The lowest δ level of NBe¹⁰⁺ at R = 1.1, by local energies

In atomic units and in the 3D continuum, one electron has h = −∇²/2 − 7/r₁ − 4/r₂, with the two centres fixed 1.1 apart. Bound its lowest energy E with angular momentum 2 about the axis.

Final and intermediate bounds are rounded outwards (lower ones down, upper ones up), with their coefficients and those of P rounded in the safe direction. Gaps come from the printed bounds.

1. The united atom. Giving the centres 7/11 and 4/11 of the kinetic energy makes h an average of two atoms of charge 11, whose lowest level here has n = 3: E ≥ −11²/18 = −121/18 ≥ −6.7223.

2. Separation. Put ξ = (r₁ + r₂)/1.1, η = (r₂ − r₁)/1.1, x = (1 − η)/2 and ψ = ρ²e^(2iφ)·(ξ + c)^σ·e^(βη − pξ)P(x), with σ = 12.1/(2p) − 3. Then hψ/ψ + 2p²/1.1² = (GP/P − f)/(2r₁r₂), where y = 1/(ξ + c),
f = σ[2pc + σ + 5 − 2(p(c² − 1) + c(σ + 2))y + (σ − 1)(c² − 1)y²] and GP = x(1 − x)(4(p² − β²)P + 4βP′ − P″) + (1 − 2x)((6β − 3.3)P − 3P′).
By Barta's inequality, P > 0 and GP ≥ P·max f prove that h, at angular momentum 2, is at least −2p²/R², with R the distance between the centres. P comes from the power series, and a polynomial is nonnegative on [0, 1] if its coefficients' running sums are. Here ρ and φ are cylindrical coordinates.
At p = 1.86, σ = 12.1/3.72 − 3 ≈ 0.25269, and c = 0.6 gives f ≤ 1.892 − 0.081y + 0.121y² ≤ 1.892 for 0 < y ≤ 1/1.6.
With β = 0.7, P = 1 − 0.34x + 0.93x² has GP − 1.892P = 0.028 − 0.01632x + 2.952384x² + 8.203568x³ − 11.046912x⁴, with running sums 0.028, 0.01168, 2.964064, 11.167632, 0.12072.
So E ≥ −2·1.86²/1.1² ≥ −5.7184.
At p = 1.821, σ = 12.1/3.642 − 3 ≈ 0.32235, and c = 0.58 gives f ≤ 2.3966 − 0.0893y + 0.1450y² ≤ 2.3982 for 0 < y ≤ 1/1.58.
With β = 0.6, P = 1 − 0.7x + 0.85x² − 0.26x³ + 0.26x⁴ has GP − 2.3982P = 0.0018 + 0.012904x + 0.0954512x² − 0.0690138x³ + 0.21364596x⁴ + 3.49656528x⁵ − 3.07428264x⁶, with running sums 0.0018, 0.014704, 0.1101552, 0.0411414, 0.25478736, 3.75135264, 0.67707.
So E ≥ −2·1.821²/1.1² ≥ −5.4811.
At p = 1.817, σ = 12.1/3.634 − 3 ≈ 0.32966, and c = 0.579 gives f ≤ 2.4507 − 0.0929y + 0.1470y² ≤ 2.4509 for 0 < y ≤ 1/1.579.
With β = 0.7, P = 1 − 0.517x + 0.712x² − 0.122x³ + 0.199x⁴ + 0.027x⁵ has GP − 2.4509P = 0.0001 + 0.0021713x − 0.000956052x² + 0.012889724x³ + 0.004443596x⁴ + 2.709077576x⁵ − 2.360904432x⁶ − 0.303640812x⁷, with running sums 0.0001, 0.0022713, 0.001315248, 0.014204972, 0.018648568, 2.727726144, 0.366821712, 0.0631809.
So E ≥ −2·1.817²/1.1² ≥ −5.4571.
At p = 1.8145, σ = 12.1/3.629 − 3 ≈ 0.33425, and c = 0.5779 gives f ≤ 2.48398 − 0.09389y + 0.14822y² ≤ 2.48401 for 0 < y ≤ 1/1.5779.
With β = 0.6, P = 1 − 0.7281x + 0.8255x² − 0.2913x³ + 0.2213x⁴ − 0.0348x⁵ + 0.0348x⁶ has GP − 2.48401P = 0.00029 − 0.000221319x + 0.0003071329x² + 0.0019123706x³ − 0.0015644818x⁴ + 0.0033575246x⁵ + 0.1564353919x⁶ + 0.2943830136x⁷ − 0.4081915068x⁸, with running sums 0.00029, 0.000068681, 0.0003758139, 0.0022881845, 0.0007237027, 0.0040812273, 0.1605166192, 0.4548996328, 0.046708126.
So E ≥ −2·1.8145²/1.1² ≥ −5.4421.

3. A trial state. Take ρ²e^(2iφ)·e^(−1.7ξ)Y with Y = 1 + 0.6η + 0.4η² + 0.2η³. The volume element is (ξ² − η²)dξ dη. So for charges Z₁ and Z₂ and a decay rate w in ξ, ⟨h⟩ = 2⟨w²(ξ² − 1) + (1 − η²)Y′²/Y² − R(Z₁ + Z₂)ξ − R(Z₁ − Z₂)η⟩/(R²⟨ξ² − η²⟩), with separate averages over ξ and η. The prefactor is harmonic, so it only changes the weights. The weight (ξ² − 1)²e^(−3.4ξ) on ξ > 1 gives ⟨ξ⟩ = 21833/10523 and ⟨ξ²⟩ ≈ 4.66139. Also
Y² = 1 + 1.2η + 1.16η² + 0.88η³ + 0.4η⁴ + 0.16η⁵ + 0.04η⁶ and (1 − η²)Y′² = 0.36 + 0.96η + η² − η⁴ − 0.96η⁵ − 0.36η⁶.
The weight (1 − η²)²Y² has mean 54776/86625 on |η| < 1, and gives ⟨η⟩ = 1252/6847, ⟨η²⟩ = 15557/89011 and ⟨(1 − η²)Y′²/Y²⟩ = 2584/6847. So
⟨h⟩ ≈ 2(1.7²·3.66139 + 0.377392 − 12.1·2.07479 − 3.3·0.182854)/(1.1²(4.66139 − 0.174776)), and ⟨h⟩ ≤ −5.4338.

Result: −5.4421 ≤ E ≤ −5.4338. Relative to the trial state's total binding, 5.4338, the gaps are 23.7% (united atom), 5.2% (P of degree 2), 0.87% (P of degree 4), 0.43% (P of degree 5) and 0.15% (P of degree 6). Numerical separation gives −5.4349 (uncertified), 0.0072 above the lower bound and 0.0011 below the upper. At p = 1.8145, the best functions of ξ and η would have max f ≈ 2.470933 and min GP/P ≈ 2.490273 (uncertified), where the proof has 2.48401 for both.
With the centres' own energy 28/1.1, the total lies between 20.0124 and 20.0208, at least 22.7346 above the separated limit −49/18.

Second case. One electron has h = −∇²/2 − 7/r₁ − 4/r₂, with the two centres fixed 2.8 apart.

1. The united atom. Giving the centres 7/11 and 4/11 of the kinetic energy makes h an average of two atoms of charge 11, whose lowest level here has n = 3: E ≥ −11²/18 = −121/18 ≥ −6.723.

2. Separation. Put ξ = (r₁ + r₂)/2.8, η = (r₂ − r₁)/2.8, x = (1 − η)/2 and ψ = ρ²e^(2iφ)·(ξ + c)^σ·e^(βη − pξ)P(x), with σ = 30.8/(2p) − 3. Then hψ/ψ + 2p²/2.8² = (GP/P − f)/(2r₁r₂), where y = 1/(ξ + c),
f = σ[2pc + σ + 5 − 2(p(c² − 1) + c(σ + 2))y + (σ − 1)(c² − 1)y²] and GP = x(1 − x)(4(p² − β²)P + 4βP′ − P″) + (1 − 2x)((6β − 8.4)P − 3P′).
At p = 4.5, σ = 30.8/9 − 3 ≈ 0.42222, and c = 0.77 gives f ≤ 5.22 − 0.02y + 0.10y² ≤ 5.25 for 0 < y ≤ 1/1.77.
With β = 2, P = 1 − 0.6x + 6.3x² + 5.5x³ + 23x⁴ has GP − 5.25P = 0.15 − 0.01x + 1.225x² + 5.265x³ + 1302.45x⁴ + 235.9x⁵ − 1495x⁶, with running sums 0.15, 0.14, 1.365, 6.63, 1309.08, 1544.98, 49.98.
So E ≥ −2·4.5²/2.8² = −2025/392 ≥ −5.166.
At p = 4.15, σ = 30.8/8.3 − 3 ≈ 0.71084, and c = 0.73 gives f ≤ 8.367 − 0.057y + 0.097y² ≤ 8.367 for 0 < y ≤ 1/1.73.
With β = 2.4, P = 1 − 0.8x + 2.9x² + 1.6x³ + 6.6x⁴ + 10x⁵ + 17x⁶ has GP − 8.367P = 0.033 + 0.0636x + 0.1657x² + 1.4578x³ + 0.5328x⁴ + 36.94x⁵ + 1616.851x⁶ − 862.25x⁷ − 779.45x⁸, with running sums 0.033, 0.0966, 0.2623, 1.7201, 2.2529, 39.1929, 1656.0439, 793.7939, 14.3439.
So E ≥ −2·4.15²/2.8² = −6889/1568 ≥ −4.394.

3. A trial state. Take ρ²e^(2iφ)·e^(−3.6ξ)Y with Y = 1 + 2η + 3η² + 4η³ + 3η⁴. The weight (ξ² − 1)²e^(−7.2ξ) on ξ > 1 gives ⟨ξ⟩ = 33637/22932 and ⟨ξ²⟩ ≈ 2.2223. Also
Y² = 1 + 4η + 10η² + 20η³ + 31η⁴ + 36η⁵ + 34η⁶ + 24η⁷ + 9η⁸ and (1 − η²)Y′² = 4 + 24η + 80η² + 168η³ + 204η⁴ + 96η⁵ − 144η⁶ − 288η⁷ − 144η⁸.
The weight (1 − η²)²Y² has mean about 2.53098 on |η| < 1, and gives ⟨η⟩ = 7756/14251, ⟨η²⟩ = 5253/14251 and ⟨(1 − η²)Y′²/Y²⟩ = 61104/14251. So
⟨h⟩ ≈ 2(3.6²·1.2223 + 4.2877 − 30.8·1.4668 − 8.4·0.54424)/(2.8²(2.2223 − 0.36861)), and ⟨h⟩ ≤ −4.076.

Result: −4.394 ≤ E ≤ −4.076. Relative to the trial state's total binding, 4.076, the gaps are 64.9% (united atom), 26.7% (P of degree 4) and 7.8% (P of degree 6). Numerical separation gives −4.079 (uncertified). At p = 4.15, the best functions of ξ and η would have max f ≈ 8.3608 and min GP/P ≈ 10.5588 (uncertified), where the proof has 8.367 for both.
With the centres' own energy 28/2.8, the total lies between 5.606 and 5.924, at least 8.328 above the separated limit −49/18.